Ground-state bootstrap of coupled anharmonic modes

On the whole of ℝ², with ħ = 1, H = 0.25p_x² + 0.5p_y² + V and
  V = x⁴ + 0.5y² + 0.5y⁴ + 0.25x²y − 0.1y − 0.5y³.
Bound the ground energy E₀ on both sides.

Bounds, including derived ones, are rounded outwards (lower ones down, upper ones up). Widths and growth factors come from the printed numbers, and keep two significant digits.

The ground state is invariant under x → −x. The partial derivatives of V are
  V_x = 4x³ + 0.5xy
  V_y = 2y³ + 0.25x² − 1.5y² + y − 0.1
Stationarity, ⟨[H, O]⟩ = 0, gives
  O = xp_x: ⟨p_x²⟩ = 8⟨x⁴⟩ + ⟨x²y⟩
  O = yp_y: ⟨p_y²⟩ = 2⟨y⁴⟩ + 0.25⟨x²y⟩ − 1.5⟨y³⟩ + ⟨y²⟩ − 0.1⟨y⟩
  O = p_y: 2⟨y³⟩ + 0.25⟨x²⟩ − 1.5⟨y²⟩ + ⟨y⟩ − 0.1 = 0
So E₀ = ⟨ε⟩, with ε = 3x⁴ + 1.5y⁴ + 0.625x²y − 1.25y³ + y² − 0.15y.

Every state has ⟨O†O⟩ ≥ 0, and the ground state also has ⟨O†[H, O]⟩ ≥ 0, as O cannot lower its energy. For O = ∂_x + W, with a polynomial W, these are ⟨P⟩ ≥ 0 and ⟨N⟩ ≥ 0, where
  P = 2xV_x + W² − W_x, N = ½V_xx − 2WV_x + 0.25W_x² + 0.5W_y², and likewise in the other variables, with their own ⟨p²⟩ from above as the first term of P.

From below:
  O = ∂_x + 1.6x: P₁ = 8x⁴ + x²y + 2.56x² − 1.6
  O = ∂_y − 0.3 + 1.2y + 0.2x² − 0.1y²: P₂ = 0.04x⁴ − 0.04x²y² + 2.01y⁴ + 0.73x²y − 1.74y³ − 0.12x² + 2.5y² − 0.62y − 1.11
  ε − 0.25P₁ − 0.5P₂ = 0.98x⁴ + 0.02x²y² + 0.495y⁴ + 0.01x²y − 0.38y³ − 0.58x² − 0.25y² + 0.16y + 0.955
This equals 0.79 + vᵀGv, where the positive pivots of G's Gaussian elimination show that it is a sum of squares:
  v = (y², x², y, 1), G = [0.495, 0.01, −0.19, −0.18; 0.01, 0.98, 0.005, −0.29; −0.19, 0.005, 0.11, 0.08; −0.18, −0.29, 0.08, 0.165], pivots ≈ 0.50, 0.98, 0.037, 0.011
Hence E₀ ≥ 0.79.

From above:
  O = ∂_x + 3.3x: N₃ = −26.4x⁴ − 3.3x²y + 6x² + 0.25y + 2.7225
  O = ∂_y + 2y: N₄ = −8y⁴ − x²y + 6y³ − y² − 1.1y + 2.5
  −ε − 0.15N₃ − 0.27N₄ − 0.14V_y = 0.96x⁴ + 0.66y⁴ + 0.14x²y − 0.65y³ − 0.935x² − 0.52y² + 0.2695y − 1.069375
This equals −1.5 + vᵀGv:
  v = (y², x², y, 1), G = [0.66, 0, −0.325, −0.345; 0, 0.96, 0.07, −0.4675; −0.325, 0.07, 0.17, 0.13475; −0.345, −0.4675, 0.13475, 0.430625], pivots ≈ 0.66, 0.96, 0.0049, 0.022
Hence E₀ ≤ 1.5.

Give weight 1 to x and y and weight 2 to each momentum. Both conditions, for all O up to a total weight, and stationarity, for products of two such O, form a semidefinite program in the moments. Its least and greatest ⟨H⟩ bound E₀, and its duals are checked exactly. The width between the bounds is relative to the zero-point energy, E₀ − min V ≈ 1.07.

constraints | free moments | lower | upper | width | seconds
⟨V⟩ with position moments only | 8 | −0.0056 | none | — | 0.02
weight 2, without ⟨O†[H, O]⟩ ≥ 0 | 7 | 0.830 | none | — | 0.03
weight 2 (8 operators) | 10 | 0.830 | 1.471 | 0.60 | 0.04
weight 3 (16 operators) | 20 | 1.0655 | 1.093 | 0.026 | 0.07
weight 4 (30 operators) | 30 | 1.0676863 | 1.06809 | 3.8×10⁻⁴ | 0.2
weight 5 (50 operators) | 48 | 1.06769501 | 1.06769548 | 4.4×10⁻⁷ | 0.6
weight 6 (80 operators) | 65 | 1.06769502 | 1.06769503 | 9.3×10⁻⁹ | 2

Trial states give E₀ ≤ 1.06812 (Hartree product) and E₀ ≤ 1.06769503 (44 oscillator states a variable). The bootstrap's upper bound passes the first at weight 4.

With constraints left out at weight 4, each bound's distance from the opposite end of the best interval, [1.06769502, 1.06769503], grows by the factor in brackets:

restriction | lower | upper
no product of two momenta | 1.067620 (×8.6) | 1.06811 (×1.1)
no O above weight 2 mixes variables | 1.067680 (×1.7) | 1.06849 (×2.0)
⟨O†O⟩ only without momenta | 0.887 (×21000) | 1.126 (×150)
no O of weight 4 acts on x | 1.0665 (×140) | 1.082 (×36)
no O of weight 4 acts on y | 1.06677 (×110) | 1.080 (×31)

The same constraints bound other means. The further columns are uncertified.

mean of | certified at weight 4 | a loose optimum at weight 2, without ⟨O†[H, O]⟩ ≥ 0 | Hartree product state
y | [0.18927, 0.18956] | 0.20 | 0.19
x² | [0.22454, 0.22516] | 0.31 | 0.22
y² | [0.35904, 0.35958] | 0.45 | 0.36
x²y² | [0.07929, 0.07983] | 0.14 | 0.081
x⁴ | [0.13709, 0.13721] | 0.094 | 0.14
p_x² | [1.13608, 1.13679] | 0.81 | 1.14

The covariance of x² and y² is in [−0.00168, −0.00078], so they are anticorrelated. O = x − 0.03xy − 0.11x³ has zero mean, ⟨O[H, O]⟩ ≤ 0.2143 and ⟨O²⟩ ≥ 0.1937, so E₁ − E₀ ≤ 1.107 (diagonalization gives 1.101). The harmonic approximation min V + ½Σω, with min V ≈ −0.0056 and ω ≈ 0.17, 0.85, gives 0.5044, which is provably too low.